Local energies for the four-state quantum Potts model on an open chain of four sites

The bonds ⟨ij⟩ are 1–2, 2–3, 3–4. Each site has one of four colours. A bond with equal colours has energy J, and each change of one site's colour has amplitude −h. Enclose the lowest eigenvalue E₀ for
  (a) J = −2 on 2–3 and 3 elsewhere; h = 1
  (b) J = −2; h = 3

Bounds are rounded outwards (lower ones down, upper ones up). Percentages come from the rounded numbers as printed.

(a) No off-diagonal element is positive, so by Perron–Frobenius some ground state is nonnegative and has every symmetry. Up to the site permutation (1 4)(2 3), and renaming the colours, the amplitudes (with their weights) are ψ₁ on AAAA (4), ψ₂ on AAAB (24), ψ₃ on AABA (24), ψ₄ on AABB (12), ψ₅ on AABC (48), ψ₆ on ABAB (12), ψ₇ on ABAC (48), ψ₈ on ABBA (12), ψ₉ on ABBC (24), ψ₁₀ on ABCA (24), ψ₁₁ on ABCD (24). The weight w counts the configurations that share an amplitude. H is symmetric for the squared norm Σ wψ², and ⟨H⟩ = Σ wψ(Hψ)/Σ wψ². On the amplitudes, H acts as
  (Hψ)₁ = 4ψ₁ − 6ψ₂ − 6ψ₃
  (Hψ)₂ = −ψ₁ − ψ₂ − ψ₄ − 2ψ₅ − ψ₆ − 2ψ₇ − ψ₈ − 2ψ₉
  (Hψ)₃ = −ψ₁ + ψ₃ − ψ₄ − 2ψ₅ − ψ₆ − 2ψ₇ − ψ₈ − 2ψ₁₀
  (Hψ)₄ = −2ψ₂ − 2ψ₃ + 6ψ₄ − 8ψ₅
  (Hψ)₅ = −ψ₂ − ψ₃ − 2ψ₄ + ψ₅ − 2ψ₇ − ψ₉ − ψ₁₀ − 2ψ₁₁
  (Hψ)₆ = −2ψ₂ − 2ψ₃ − 8ψ₇
  (Hψ)₇ = −ψ₂ − ψ₃ − 2ψ₅ − 2ψ₆ − 2ψ₇ − ψ₉ − ψ₁₀ − 2ψ₁₁
  (Hψ)₈ = −2ψ₂ − 2ψ₃ − 2ψ₈ − 4ψ₉ − 4ψ₁₀
  (Hψ)₉ = −2ψ₂ − 2ψ₅ − 2ψ₇ − 2ψ₈ − 4ψ₉ − 2ψ₁₁
  (Hψ)₁₀ = −2ψ₃ − 2ψ₅ − 2ψ₇ − 2ψ₈ − 2ψ₁₀ − 2ψ₁₁
  (Hψ)₁₁ = −4ψ₅ − 4ψ₇ − 2ψ₉ − 2ψ₁₀
The row sums are −8, −11, −9, −6, −9, −12, −12, −14, −14, −12, −12, so E₀ ≥ −14 (Gershgorin).

For any positive ψ, the lowest level is a weighted average of the entry-by-entry ratios Hψ/ψ, as the overlap of ψ with that nonnegative ground state shows. So the least ratio is a lower bound (Barta), while ⟨H⟩ is an upper bound. ψ = (3, 4, 3, 3, 3, 4, 4, 5, 5, 4, 4) gives Hψ = (−30, −43, −34, −20, −35, −46, −46, −60, −60, −46, −46), with ratios of about −10, −10.75, −11.33, −6.67, −11.67, −11.5, −11.5, −12, −12, −11.5, −11.5. The least gives E₀ ≥ −12, and ⟨H⟩ = (−360 − 4128 − 2448 − 720 − 5040 − 2208 − 8832 − 3600 − 7200 − 4416 − 4416)/(36 + 384 + 216 + 108 + 432 + 192 + 768 + 300 + 600 + 384 + 384) = −3614/317 ≤ −11.4006.

ψ = (10, 14, 11, 8, 11, 15, 15, 20, 20, 15, 15) gives Hψ = (−110, −159, −124, −90, −125, −170, −172, −230, −230, −174, −174), with ratios of about −11, −11.36, −11.27, −11.25, −11.36, −11.33, −11.47, −11.5, −11.5, −11.6, −11.6. The least gives E₀ ≥ −58/5 = −11.6, and ⟨H⟩ = (−4400 − 53424 − 32736 − 8640 − 66000 − 30600 − 123840 − 55200 − 110400 − 62640 − 62640)/(400 + 4704 + 2904 + 768 + 5808 + 2700 + 10800 + 4800 + 9600 + 5400 + 5400) ≤ −11.4578.

Hence −11.6 ≤ E₀ ≤ −11.4578, a gap of 1.5% of the trial energy's depth below the best unsymmetrized configuration (at −2). Numerically (uncertified) E₀ ≈ −11.4591, so the lower bound has over 99% of the slack.

(b) Now
  (Hψ)₁ = −6ψ₁ − 18ψ₂ − 18ψ₃
  (Hψ)₂ = −3ψ₁ − 10ψ₂ − 3ψ₄ − 6ψ₅ − 3ψ₆ − 6ψ₇ − 3ψ₈ − 6ψ₉
  (Hψ)₃ = −3ψ₁ − 8ψ₃ − 3ψ₄ − 6ψ₅ − 3ψ₆ − 6ψ₇ − 3ψ₈ − 6ψ₁₀
  (Hψ)₄ = −6ψ₂ − 6ψ₃ − 4ψ₄ − 24ψ₅
  (Hψ)₅ = −3ψ₂ − 3ψ₃ − 6ψ₄ − 8ψ₅ − 6ψ₇ − 3ψ₉ − 3ψ₁₀ − 6ψ₁₁
  (Hψ)₆ = −6ψ₂ − 6ψ₃ − 24ψ₇
  (Hψ)₇ = −3ψ₂ − 3ψ₃ − 6ψ₅ − 6ψ₆ − 6ψ₇ − 3ψ₉ − 3ψ₁₀ − 6ψ₁₁
  (Hψ)₈ = −6ψ₂ − 6ψ₃ − 2ψ₈ − 12ψ₉ − 12ψ₁₀
  (Hψ)₉ = −6ψ₂ − 6ψ₅ − 6ψ₇ − 6ψ₈ − 8ψ₉ − 6ψ₁₁
  (Hψ)₁₀ = −6ψ₃ − 6ψ₅ − 6ψ₇ − 6ψ₈ − 6ψ₁₀ − 6ψ₁₁
  (Hψ)₁₁ = −12ψ₅ − 12ψ₇ − 6ψ₉ − 6ψ₁₀
The row sums are −42, −40, −38, −40, −38, −36, −36, −38, −38, −36, −36, so E₀ ≥ −42.

ψ = (6, 6, 5, 6, 5, 5, 5, 5, 5, 5, 5) gives Hψ = (−234, −216, −196, −210, −199, −186, −183, −196, −196, −180, −180), with ratios −39, −36, −39.2, −35, −39.8, −37.2, −36.6, −39.2, −39.2, −36, −36. The least gives E₀ ≥ −199/5 = −39.8, and ⟨H⟩ = (−5616 − 31104 − 23520 − 15120 − 47760 − 11160 − 43920 − 11760 − 23520 − 21600 − 21600)/(144 + 864 + 600 + 432 + 1200 + 300 + 1200 + 300 + 600 + 600 + 600) = −713/19 ≤ −37.5263.

ψ = (14, 12, 11, 12, 11, 10, 10, 11, 11, 10, 10) gives Hψ = (−498, −453, −415, −450, −412, −378, −378, −412, −412, −378, −378), with ratios of about −35.57, −37.75, −37.73, −37.5, −37.45, −37.8, −37.8, −37.45, −37.45, −37.8, −37.8. The least gives E₀ ≥ −189/5 = −37.8, and ⟨H⟩ = (−27888 − 130464 − 109560 − 64800 − 217536 − 45360 − 181440 − 54384 − 108768 − 90720 − 90720)/(784 + 3456 + 2904 + 1728 + 5808 + 1200 + 4800 + 1452 + 2904 + 2400 + 2400) ≤ −37.5935.

Hence −37.8 ≤ E₀ ≤ −37.5935, a gap of 0.65% of the trial energy's depth below the best unsymmetrized configuration (at −6). Numerically E₀ ≈ −37.5978, so the lower bound has 98% of the slack.